Second-order bounds on the C4–O8 π bond order in 2-thiouracil

2-Thiouracil, C₄H₄N₂OS, is the planar ring NH–C(S)–NH–C(O)–CH–CH, numbered 1 to 6 in that order, with S7 on C2 and O8 on C4. The ring atoms lie on a circle in the yz plane, with z pointing from its centre to N1 and numbers increasing from +z towards +y, and outside bonds are radial. It has N1–C2 = 1.37, C2–N3 = 1.37, N3–C4 = 1.40, C4–C5 = 1.47, C5–C6 = 1.36, C6–N1 = 1.37, C2–S7 = 1.67, C4–O8 = 1.22, N–H = 1.01 and C–H = 1.09 Å. Ĥ is the Coulomb Hamiltonian of 10 π electrons (56 more are frozen) in 8 orbitals: π₁² π₂² π₃² π₄² π₅² of Hartree–Fock (RHF) in cc-pVDZ, and the 3 virtual π combinations closest to the STO-3G space. Its rounded integrals define a finite-basis problem, not the continuum one. Energies are in Eh, with totals counted from E(RHF) = −735.139 Eh. The Fock levels are π₁ −0.659, π₂ −0.567 (33% on N1), π₃ −0.495 (32% on N3), π₄ −0.388, π₅ −0.329 (63% on S7), π₆ 0.166 (31% on C6), π₇ 0.187 (33% on C2) and π₈ 0.368 (31% on C4). Percentages are uncertified weights of orbitals on atoms and, below, of vectors in excitations i → a of the RHF determinant (only the largest are listed).

ψ is the lowest of 1176 ¹A′ states (in Cs), and A is the C4–O8 π bond order, ½(u†v + v†u) summed over spin, for their atomic p_x orbitals u and v. Operators are projected on these states. Atomic orbitals are the valence STO-3G functions, projected on the active orbitals and Löwdin-orthogonalized. Enclose ⟨A⟩ in ψ with a width quadratic in the error of the trial states φ: Ritz vectors in the Hartree–Fock determinant's Krylov spaces. A sharp floor under the second level may be used. Bounds are rounded outwards. Widths are taken from the printed bounds; other table entries, intermediate steps and diagnostics use unrounded values.

As exceptions, shares of the width and ratios quoted in the text come from the printed numbers. The bound s on the sine of φ's angle to ψ is rounded up.

The one-electron matrix of A has the rounded eigenvalues −0.5, 0 (×6), 0.5. Filling the unrounded ones from either end with 5 pairs gives A₋ = −1 ≤ A ≤ A₊ = 1. The second ¹A′ level (55% π₅ → π₆), rounded down, is β = 0.211. A verified Cholesky factorization of Ĥ − β plus a rank-one term proves that only ψ lies below it (this step needs the whole matrix, and is not timed below). Let E and a be the means in φ, r = (Ĥ − E)φ, σ = ‖r‖ and f = (A − a)φ. By Temple and Eckart, the sine of φ's angle to ψ is at most s = σ/√(σ² + (β − E)²).

For x ⊥ φ, subtracting [Ĥ, |x⟩⟨φ| − |φ⟩⟨x|] from A leaves ⟨A⟩ unchanged since ψ is an eigenstate (the hypervirial theorem). In φ, the mean becomes a′ = a − 2⟨r, x⟩ and the spread ρ = ‖f − Kx‖, where K is Ĥ − E projected off φ. Splitting ψ along and across φ then puts ⟨A⟩ between a′ ∓ 2sρ + s²(A∓ − a′ ∓ 2σ‖x‖), and solving Kx ≈ f removes the term linear in s.

Krylov 6 has E = −0.0616 and σ = 0.008891, so s = 0.008891/√(0.008891² + 0.2726²) < 0.0327. It has a = 0.78740, ‖f‖ = 0.3757 and ⟨r, f⟩ = 0.000304. On f, K has mean 0.87633 and root mean square 0.93372, so the best multiple is x = (0.87633/0.93372²) f = 1.01 f, with ρ = 0.3757×√(1 − (0.87633/0.93372)²) ≈ 0.130. With x minimizing ρ among m vectors f, Kf, …:
m | ms | ρ | ‖x‖ | a′ | 2sρ | lower | upper
0 | – | 0.376 | 0 | 0.78740 | 0.0245 | 0.761 | 0.813
1 | 3 | 0.130 | 0.378 | 0.78679 | 0.00846 | 0.776 | 0.796
2 | 10 | 0.0598 | 0.516 | 0.78717 | 0.00390 | 0.7813 | 0.7914
4 | 18 | 0.0149 | 0.582 | 0.78752 | 0.000972 | 0.7846 | 0.7888
8 | 27 | 0.00169 | 0.591 | 0.78759 | 0.000110 | 0.7855 | 0.7880
16 | 38 | 2.97×10⁻⁵ | 0.591 | 0.78759 | 1.94×10⁻⁶ | 0.7856 | 0.7879

At m = 8 the bounds are 0.78759 − 0.000110 − 0.00106×(1.788 + 0.011) and 0.78759 + 0.000110 + 0.00106×(0.212 + 0.011). The two terms in ρ are then 8.8% of the width, against 94% at m = 0. The last x is 33% π₄ → π₇, 26% π₄ → π₈ and 6.9% π₄ → π₆, and its largest contributions to a′ − a are 0.00085 (π₄ → π₆), 0.00038 (π₄ → π₇) and −0.00020 (π₄ → π₈).

Diagonalization gives 0.7875500, from which these errors are counted. Each row uses the first m within 15% of its best width (before clipping to A's range), and the last column divides its width by 0.0172, the distance from RHF's 0.8048 to the uncertified true 0.7876 (A₋ or A₊ marks a bound no better than that):
φ | dimension | σ | s | error of a | of the last a′ | width at m = 0 | m used | lower | upper | relative width
RHF | 1 | 0.235 | 0.745 | 0.017 | 0.051 | 1.7 | 2 | −0.6 | A₊ | 93
Krylov 2 | 2 | 0.0896 | 0.321 | −0.014 | 0.0060 | 0.66 | 4 | 0.58 | 0.85 | 16
Krylov 4 | 4 | 0.0257 | 0.0939 | −0.0069 | 0.00048 | 0.17 | 8 | 0.771 | 0.791 | 1.2
Krylov 6 | 6 | 0.00889 | 0.0327 | −0.00015 | 4.1×10⁻⁵ | 0.052 | 8 | 0.7855 | 0.7880 | 0.15
Krylov 8 | 8 | 0.00297 | 0.0110 | −0.00011 | 4.4×10⁻⁶ | 0.018 | 16 | 0.78734 | 0.78759 | 0.015
Krylov 12 | 12 | 0.000400 | 0.00147 | 1.7×10⁻⁵ | 6.5×10⁻⁸ | 0.0023 | 16 | 0.7875461 | 0.7875506 | 0.00026

From Krylov 2 to Krylov 12, s falls 220-fold, the plain width 290-fold and the corrected one 60000-fold. The RHF value, 0.80476397, is first excluded by Krylov 4, and Krylov 12 proves that correlation in this space lowers ⟨A⟩ by 0.0172133 to 0.0172179. Of the uncertified shift, −0.0172, changes of occupation (chiefly π₃ −0.033, π₄ −0.048, π₆ +0.061, π₇ +0.047 and π₈ +0.037) supply −0.0281. The other 0.0109 is off-diagonal, A_pq times the density matrix, with its largest terms from π₄–π₆ (2×0.0649×0.0431 ≈ 0.0056), π₄–π₇ (2×0.120×0.0188 ≈ 0.0045) and π₂–π₄ (2×0.119×(−0.0148) ≈ −0.0035).